24 + 1 unequal charges on the sphere S² with the Coulomb repulsion 1/r

25 classical particles lie on the unit sphere in ℝ³: 24 of kind A with charge q = 1 and 1 of kind B with charge q = 4. A pair at chord distance r has the energy qq′ times 1/r. Enclose the lowest total energy E₀.

Bounds are rounded outwards (lower ones down, upper ones up). Unless stated otherwise, gaps come from the printed bounds, and shares of the gap are rounded so that they add up.

With t = x·y = 1 − r²/2, two unit charges have f(t) = 1/(2 − 2t)^(1/2). The zonal polynomials of S² are P₁ = t, P₂ = (3t² − 1)/2, P₃ = (5t³ − 3t)/2, P₄ = (35t⁴ − 30t² + 3)/8, … By the addition theorem, Σ_ij z_i z_j P_k(t_ij) ≥ 0 for any weights z.

First take z = q. Then any h = Σ c_k P_k ≤ f with c₁, c₂, … ≥ 0 gives E₀ ≥ [784c₀ − 40h(1)]/2, as Σq = 28 and Σq² = 40. That is the Delsarte–Yudin problem for M = 98/5 ≈ 19.6 equal particles. If their low multipoles vanished, a particle's partners would have Σ t^j = M⟨t^j⟩ − 1, with the uniform average ⟨t^j⟩, that is −1, 5.5333, −1, 2.92, −1, 1.8, … The best h of degree m touches f at the nodes t of their Gauss or Radau rule, with weights w, and proves 20 Σ w f. The table uses the unrounded t and w.
m | t (w) | f(t) | lower bound
1 | −0.054 (18.6) | 0.6888 | 256.2
2 | −1 (4.6), 0.258 (14) | 0.5000, 0.8207 | 275.7
3 | −0.607 (9.12), 0.479 (9.48) | 0.5578, 0.9794 | 287.4
4 | −1 (1.99), −0.349 (9.24), 0.573 (7.37) | 0.5000, 0.6088, 1.082 | 291.80
5 | −0.802 (4.79), −0.112 (7.9), 0.631 (5.91) | 0.5268, 0.6706, 1.164 | 293.95
6 | −1 (0.96), −0.661 (5.26), −0.011 (6.97), 0.649 (5.41) | 0.5000, 0.5487, 0.7034, 1.193 | 294.46

A single h touches f at the same t for all pairs, whatever their charges. Instead give pairs of the kinds a and b their own h_ab = c_ab + Σ G_k[a, b] P_k ≤ f. If the matrices G_k are positive semidefinite, each multipole term T_k = ½ Σ_ij q_i q_j G_k[a_i, a_j] P_k(t_ij) is nonnegative, and E is a constant plus Σ_pairs qq′(f − h_ab) + Σ T_k. A certificate of degree 4, checked in interval arithmetic, is
h_AA = 0.85 + 0.595 P₁ + 0.369 P₂ + 0.203 P₃ + 0.077 P₄
h_AB = 0.8254 + 0.508 P₁ + 0.261 P₂ + 0.104 P₃ + 0.024 P₄
The lone B has no pair of its own, and G_k[B, B] = 0.434, 0.185, 0.054, 0.008. The G_k pass an exact positivity test, with determinants 0.00017, 0.00014, 0.00015, 4.0×10⁻⁵. The constant is qq′c_ab for each pair, less ½q² Σ_k G_k[a, a] for each particle:
E₀ ≥ 276 × 0.85 + 96 × 0.8254 − 12 × 1.244 − 8 × 0.681 = 293.4624.

Semidefinite programs give the best certificates. The middle columns are the dual optimum's nearest shell with at least 0.05 partners, as t (partners), and are uncertified.
degree | A around A | A around B | lower bound | seconds
1 | −0.023 (23) | −0.141 (24) | 256.5 | 0.06
2 | 0.299 (17.33) | 0.129 (18.18) | 276.3 | 0.09
4 | 0.627 (9.03) | 0.356 (11.16) | 293.57 | 0.1
6 | 0.724 (5.94) | 0.455 (8.58) | 297.745 | 0.2
8 | 0.744 (5.18) | 0.499 (7.22) | 298.391 | 0.3
13 | 0.746 (5.09) | 0.499 (7.18) | 298.421 | 0.5
22 | 0.747 (5.06) | 0.501 (7.1) | 298.430 | 1.1

The best of 800 numerical descents (point group Cs) has its nearest pairs in these ranges (up to four in a row).
pairs | t (partners) | energy of all such pairs
A around A | 0.79 to 0.61 (5.08), 0.5 to 0.46 (0.33), 0.4 to −0.02 (7.08), −0.14 to −0.97 (10.5) | 228.959
A around B | 0.54 to 0.49 (5), 0.43 to 0.41 (3), −0.09 (3), −0.18 (4) | 69.619
So 298.430 ≤ E₀ ≤ 298.578. Relative to the correlation energy (the 73.42 saved over random positions), the gap is 5.6% with a single h of degree 6, and with matrices 57% at degree 1, 30% at 2, 6.8% at 4, 1.1% at 6, 0.25% at 8, 0.21% at 13 and 0.20% at 22.

From unrounded values, the last gap comes from f − h on AA pairs (42%), T₇ (10%), T₆ (8%), T₁₁ (7%) and other terms, each no larger (33% in all). In the degree-22 certificate, the top eigenvectors of G₁, G₂, …, times the charges, weight a B 3.2, 2.47, 1.63, 0.75, −0.13, −0.92, −1.57 times as much as an A, against the charge ratio 4.